Closed-walk bounds for the Γ-matrix Kitaev model on a bond-depleted square lattice, K = (2, 1, 3, 3)

Spins 3/2, each with five anticommuting Hermitian matrices Γ that square to 1, sit on an infinite square lattice with 1/8 of its bonds removed. Its 2D cell has eight sites (A1 to A4, B1 to B4), and A2(−1,0) is A2 shifted by (−1,0) cells. Each cell's 14 bonds form four symmetry classes:
class 1, K₁ = 2: A1–B1, A2–B3, A3–B2, A4–B4 (making dimers)
class 2, K₂ = 1: A1–A2, A1–A2(−1,0), A3–A4, A3–A4(−1,0) (making chains)
class 3, K₃ = 3: A1–B1(−1,0), A2–B3(−1,0), A3–B2(1,0), A4–B4(1,0) (making dimers)
class 4, K₄ = 3: B1–B2, B3–B4(0,1) (making dimers)
A site uses a different Γ for each of its bonds in H = Σ K ΓᵢΓⱼ. Bound the ground-state energy per site, e, without assuming a flux sector.

Bounds are rounded outwards (lower ones down, upper ones up), and any percentage after “over” down. Gaps come from the printed bounds.

Kitaev's mapping turns H into free Majorana fermions with conserved bond signs uᵢⱼ = −uⱼᵢ = ±1. For the best signs, e = −⟨|ε|⟩/2, averaged over the eigenvalues ε of Mᵢⱼ = iKuᵢⱼ. Row sums show |ε| ≤ 8. The moments μₙ = ⟨εⁿ⟩ count closed walks, and odd loops cancel against their reverses. Let w₁, w₂, w₃ be the mean product of iu around these loops, from −1 (π flux) to 1:
w₁: A1–A2–A1(1,0)–B1, four squares a cell
w₂: A1–B1–B2–A3(−1,0)–B2(−1,0)–B1(−1,0), two hexagons a cell
w₃: A1–A2–B3–A2(1,0)–A1(1,0)–B1, four hexagons a cell
With ΣK² = 15 at A1 and 22 at B1,
  μ₂ = 37/2
  μ₄ = 1141/2 + 24w₁
  μ₆ = 20216 + 1872w₁ + 972w₂ + 216w₃
  μ₈ = 1528845/2 + 115440w₁ + 95904w₂ + 22176w₃ + 7920v
where −1 ≤ v ≤ 1 averages the 16 further loops a cell that 8 steps can trace.

Cauchy–Schwarz gives e ≥ −√μ₂/2 ≥ −2.1506. An even polynomial that touches t = |ε| from above at 3 and 6 uses more:
  32076 + 6075t² − 108t⁴ + t⁶ − 26244t = (t − 3)²(t − 6)²(99 + 18t + t²) ≥ 0.
Averaging gives 26244⟨|ε|⟩ ≤ 206131/2 − 720w₁ + 972w₂ + 216w₃, which is at most 209947/2, at w₁ = −1, w₂ = 1 and w₃ = 1. So e ≥ −209947/104976 > −2.0000.

For a trial sector, take u = 1 along each bond as listed, but −1 on A1–B1, A4–B4, A2–B3(−1,0) and A3–B2(1,0), repeated in every cell. Then w₁ = −1, w₂ = 1 and w₃ = 1, and this sector has μ₄ = 1093/2 and μ₆ = 19532. Hölder's inequality gives e ≤ −√(μ₂³/μ₄)/2 ≤ −1.7018, and polynomials under |ε| of degree 8, 12 and 60 give −1.8940, −1.9309 and −1.9642. An uncertified band sum is −1.9647.

Any even polynomial above |ε| on [0, 8] bounds e from below once every loop is given its worst flux. A linear program picks one of each degree, and Sturm's theorem checks it. The last two columns describe the uncertified optimum, and like the gap they use the loop relations.
degree | loop types | e ≥ | with loop relations | relative gap to −1.9642 | touches at t | w₁, w₂, w₃
2 | 0 | −2.1506 | −2.1506 | 9.5% | 4.3 | –
4 | 1 | −2.0627 | −2.0627 | 5.0% | 3.7, 8.0 | −1
6 | 3 | −1.9990 | −1.9990 | 1.8% | 2.8, 6.2 | −1, 1, 1
8 | 7 | −1.9916 | −1.9912 | 1.4% | 2.7, 5.9, 8.0 | −1, 1, 1
10 | 25 | −1.9829 | −1.9772 | 0.66% | 2.1, 4.4, 6.5 | −1, 1, 1
12 | 83 | −1.9820 | −1.9747 | 0.53% | 2.0, 4.2, 6.4, 8.0 | −1, 1, 1
The 2940 loop relations at degree 12 are among the linear inequalities that follow when two loops' signs fix that of a third.

The best lower bound is the table's entry for degree 12 with loop relations, from a separate polynomial that isn't printed. So −1.9747 ≤ e ≤ −1.9642. At degree 12 with the loop relations, w₁ ≥ −0.56 would force e ≥ −1.9640, so over 78% of those squares have π flux; and w₂ ≤ 0.55 would force e ≥ −1.9639, so over 77% of those hexagons have zero flux; and w₃ ≤ 0.47 would force e ≥ −1.9640, so over 73% of those hexagons have zero flux.